The spectral gap from a supersymmetric partner

(a) On the line let W = 3x³/2 + x/4 + 1 and H₋ = −d²/dx² + W² − W′. Bound the gap Δ above its ground state.
(b) As in (a), with W = 3x³/2 + x/4 + 2.

Bounds are rounded outwards (lower ones down, upper ones up). Percentages come from the rounded numbers as printed.

(a) With Q = d/dx + W, H₋ = Q†Q annihilates the normalizable exp(−∫W). QQ† has the same spectrum without that zero, so Δ is the lowest level of H = QQ† = −d²/dx² + V, with V = W² + W′. Here V = 9x⁶/4 + 3x⁴/4 + 3x³ + 73x²/16 + x/2 + 5/4.

As H = H₋ + 2W′ and
  2W′ − 1/2 = 9x² ≥ 0
the Bakry–Émery bound is Δ ≥ 1/2 = 0.5.

For real w(x), integrating ‖ψ′ + wψ‖² by parts gives H = A†A + U, with A = d/dx + w and U = V + w′ − w². As A†A ≥ 0, Δ ≥ inf U, and a number lies under U if the difference can be written with no negative term.

With w = ax, U = 9x⁶/4 + 3x⁴/4 + 3x³ + (73/16 − a²)x² + x/2 + a + 5/4, and inf U is largest near a = 1.65. For w = 3x/2,
  w′ = 3/2 and w² = 9x²/4
  U = 9x⁶/4 + 3x⁴/4 + 3x³ + 37x²/16 + x/2 + 11/4
  U − 8/3 = (3/4)(x + 1/3)² + x²(x + 2/3)²[(9/4)(x − 2/3)² + 9/4] + x⁴/2 + 17x²/144 ≥ 0
so Δ ≥ 8/3 > 2.666.

No orthogonality is needed for an upper bound on the partner. Take ψ = φ = e^(−3(x + 1/6)²/2), so that ψ′/φ = −3x − 1/2. Averaging over the normalized φ², x is Gaussian with mean −1/6 and variance 1/6, so ⟨x⟩ = −1/6, ⟨x²⟩ = 7/36, ⟨x³⟩ = −19/216, ⟨x⁴⟩ = 145/1296 and ⟨x⁶⟩ = 4951/46656. Then
  kinetic = ⟨9x² + 3x + 1/4⟩ = 7/4 − 1/2 + 1/4 = 3/2
  potential = ⟨9x⁶/4 + 3x⁴/4 + 3x³ + 73x²/16 + x/2 + 5/4⟩ = 4951/20736 + 145/1728 − 19/72 + 511/576 − 1/12 + 5/4 = 43807/20736
and Δ ≤ 3/2 + 43807/20736 = 74911/20736 < 3.613.

So 2.666 ≤ Δ ≤ 3.613, a gap of 27% of Δ itself. Numerically (uncertified) Δ ≈ 3.5612. On the same scale the lower bounds 0.500 and 2.666 miss it by 86% and 25%, and the upper by 1.5%.

(b) Here V = 9x⁶/4 + 3x⁴/4 + 6x³ + 73x²/16 + x + 17/4.

As H = H₋ + 2W′ and
  2W′ − 1/2 = 9x² ≥ 0
the Bakry–Émery bound is Δ ≥ 1/2 = 0.5.

With w = ax, U = 9x⁶/4 + 3x⁴/4 + 6x³ + (73/16 − a²)x² + x + a + 17/4, and inf U is largest near a = 0.755. For w = x/2,
  w′ = 1/2 and w² = x²/4
  U = 9x⁶/4 + 3x⁴/4 + 6x³ + 69x²/16 + x + 19/4
  U − 22/5 = 9x⁶/4 + 3x⁴/4 + 6x³ + 69x²/16 + x + 7/20 = (5/7)(x + 7/10)² + x²(x + 5/6)²[(9/4)(x − 5/6)² + 27/8] + (1/2)x²(x + 3/8)² + 799x²/8064 ≥ 0
so Δ ≥ 22/5 = 4.4.

Take ψ = φ = e^(−4(x + 1/4)²/3), so that ψ′/φ = −8x/3 − 2/3. Averaging over the normalized φ², x is Gaussian with mean −1/4 and variance 3/16, so ⟨x⟩ = −1/4, ⟨x²⟩ = 1/4, ⟨x³⟩ = −5/32, ⟨x⁴⟩ = 23/128 and ⟨x⁶⟩ = 107/512. Then
  kinetic = ⟨64x²/9 + 32x/9 + 4/9⟩ = 16/9 − 8/9 + 4/9 = 4/3
  potential = ⟨9x⁶/4 + 3x⁴/4 + 6x³ + 73x²/16 + x + 17/4⟩ = 963/2048 + 69/512 − 15/16 + 73/64 − 1/4 + 17/4 = 9847/2048
and Δ ≤ 4/3 + 9847/2048 = 37733/6144 < 6.15.

So 4.40 ≤ Δ ≤ 6.15, a gap of 29% of Δ itself. Numerically (uncertified) Δ ≈ 6.050. On the same scale the lower bounds 0.50 and 4.40 miss it by 92% and 27%, and the upper by 1.7%.